Error bounds on the valence population of Al in AlP

AlP has a bond of 2.08 Å, with z pointing from Al to P. Ĥ is the Coulomb Hamiltonian of 8 electrons (20 more are frozen) in 8 orbitals: 7σ² 8σ² 3π⁴ of Hartree–Fock (RHF) in cc-pVTZ, and the 4 virtual combinations closest to the STO-3G space. Its rounded integrals define a finite-basis problem, not the continuum one. Energies are in mEh, with totals counted from E(RHF) = −582.550 Eh. The Fock levels are 7σ −734 (80% on P), 8σ −396 (66% on Al), 3π −296 (79% on P), 9σ 19 (51% on Al), 4π 244 (79% on Al) and 10σ 554 (63% on Al). Percentages are uncertified weights of orbitals on atoms and, below, of vectors in excitations i → a of the RHF determinant (only the largest are listed).

ψ is the lowest of 492 ¹A₁ states (in C₂v), and A is the valence population of Al, the number of electrons in its atomic orbitals. Operators are projected on these states. Atomic orbitals are the valence STO-3G functions, projected on the active orbitals and Löwdin-orthogonalized. Enclose ⟨A⟩ in ψ from the means E, a and standard deviations σ, Δ of Ĥ, A in trial states φ: configuration interaction truncated by excitation rank. A sharp floor under the second level may be used. Bounds are rounded outwards. Widths are taken from the printed bounds; other table entries, intermediate steps and diagnostics use unrounded values.

As an exception, ratios quoted in the text come from the printed numbers. Bounds on sin θ are rounded up, and the worst-case cos θ down.

The one-electron matrix of A has the rounded eigenvalues 0 (×4), 1 (×4). Filling the unrounded ones from either end with 4 pairs gives A₋ = 0 ≤ A ≤ A₊ = 8. Shell by shell, RHF gives 2×0.2012 (7σ) + 2×0.6564 (8σ) + 4×0.2090 (3π) ≈ 2.551. The determinant's Δ² = 4×0.407² (3π → 4π) + 2×0.349² (8σ → 9σ) + 2×0.284² (7σ → 10σ) + 2×0.154² (8σ → 10σ) + … ≈ 1.06², and its σ² = 258² is 27% 8σ 3π → 9σ 4π, 20% 3π² → 4π² and 14% 8σ² → 9σ². The second ¹A₁ level (92% 3π² → 9σ²), rounded down, is β = 88. A verified Cholesky factorization of Ĥ − β plus a rank-one term proves that only ψ lies below it (this step needs the whole matrix, and is not timed below).

Write ψ = φ cos θ + χ sin θ, with χ ⊥ φ. Any admixture of levels above β adds to the spread of φ's energy, so (Temple, Eckart) tan θ ≤ σ/(β − E), which for CISD is 101.0/(88 + 70.1): at worst, sin θ = 0.539 and cos θ = 0.8423. If B ⪰ 0 has mean b in φ, Cauchy–Schwarz gives ⟨B⟩ ≥ ⟨ψ|B|φ⟩²/b ≥ (b cos θ − Δ sin θ)²/b for a positive bracket (Weinhold). Here a = 2.626 and Δ = 0.8910. For B = A the bracket is 2.626×0.8423 − 0.8910×0.539 = 1.732, so ⟨A⟩ ≥ 1.732²/2.626 ≈ 1.14. For B = 8 − A the bracket is 5.374×0.8423 − 0.8910×0.539 = 4.046, so ⟨A⟩ ≤ 8 − 4.046²/5.374 ≈ 5.0.

The same steps for each trial state, with the milliseconds taken to find it, give:
φ | dimension | ms | E | σ | a | Δ | sin θ ≤ | lower | upper
RHF | 1 | <0.1 | 0.0 | 258 | 2.551 | 1.06 | 0.947 | A₋ | 7.90
CISD | 51 | 0.3 | −70.1 | 101 | 2.626 | 0.891 | 0.539 | 1.14 | 4.95
CISDT | 159 | 2 | −72.6 | 73.4 | 2.608 | 0.868 | 0.416 | 1.55 | 4.18
CISDTQ | 333 | 6 | −75.9 | 26.2 | 2.623 | 0.847 | 0.159 | 2.29 | 3.02
CISDTQ5 | 441 | 11 | −76.2 | 8.30 | 2.621 | 0.843 | 0.0505 | 2.53 | 2.72
CISDTQ56 | 485 | 13 | −76.2 | 2.59 | 2.622 | 0.843 | 0.0158 | 2.594 | 2.650

The RHF value, 2.5514, is first excluded by CISDTQ56, and that proves that correlation in this space raises ⟨A⟩ by 0.042 to 0.099. The net charge on Al, 3 − ⟨A⟩, lies in [0.350, 0.406]. The width at CISDTQ56 is 80% of 0.0702, the distance from RHF's 2.5514 to the uncertified true 2.6216.

Diagonalization (uncertified) gives E₀ = −76.23 and ⟨A⟩ = 2.6216, and locates the slack. For some of the trial states, the table compares the bound on sin θ that an exact E₀ would allow with the true value, and then shows what the error χ is made of and how much it changes ⟨A⟩:
φ | E − E₀ | Eckart's √((E − E₀)/(β − E₀)) | true sin θ | χ | unsigned cosine of χ and (A − a)φ | linear term, sin 2θ ⟨χ, Aφ⟩ | ⟨A⟩ − a
CISD | 6.1 | 0.20 | 0.071 | 50% quadruples | 0.057 | −0.0072 | −0.0048
CISDT | 3.6 | 0.15 | 0.056 | 81% quadruples | 0.14 | 0.013 | 0.014
CISDTQ | 0.28 | 0.042 | 0.012 | 80% 5-fold excitations | 0.079 | −0.0016 | −0.0014
CISDTQ5 | 0.027 | 0.013 | 0.0033 | 91% 6-fold excitations | 0.054 | 0.00030 | 0.00031
CISDTQ56 | 0.0018 | 0.0034 | 0.00072 | 95% 7-fold excitations | 0.0031 | −3.7×10⁻⁶ | −2.9×10⁻⁶

At CISDT, the bound on sin θ is 7.4 times the truth: it allows for an error only 164 above E₀, while the root-mean-square excitation is 1320. For CISDT, (A − a)φ is 84% singles and χ mainly quadruples, and taking the two as parallel overstates the linear term 7.1-fold.

With CISDTQ56's sin θ ≤ 0.0158, other observables are bounded too:
observable | range | RHF | a | Δ | lower | upper
dipole moment μ_z, Σqz over all charges q, about the centre of nuclear charge (in D) | [−28.5, 50.4] | −4.23 | −3.68 | 7.95 | −3.94 | −3.41
spatial extent, Σr² over the 8 active electrons, about the centre of nuclear charge (in a₀²) | [55.3, 98.6] | 79.08 | 78.59 | 7.20 | 78.35 | 78.82

Varying Al–P, with new orbitals, CISDTQ56 gives:
Al–P | β − E | σ | sin θ ≤ | range | a | Δ | lower | upper
1.80 Å | 235 | 2.74 | 0.0117 | [0, 8] | 2.711 | 0.923 | 2.688 | 2.733
2.08 Å | 164 | 2.59 | 0.0158 | [0, 8] | 2.622 | 0.843 | 2.594 | 2.650
2.40 Å | 106 | 1.75 | 0.0166 | [0, 8] | 2.536 | 0.741 | 2.510 | 2.562
2.80 Å | 88 | 1.01 | 0.0116 | [0, 8] | 2.433 | 0.620 | 2.418 | 2.448
3.30 Å | 109 | 0.694 | 0.00638 | [0, 8] | 2.327 | 0.519 | 2.320 | 2.335

So ⟨A⟩ falls at each step from 1.80 Å to 3.30 Å.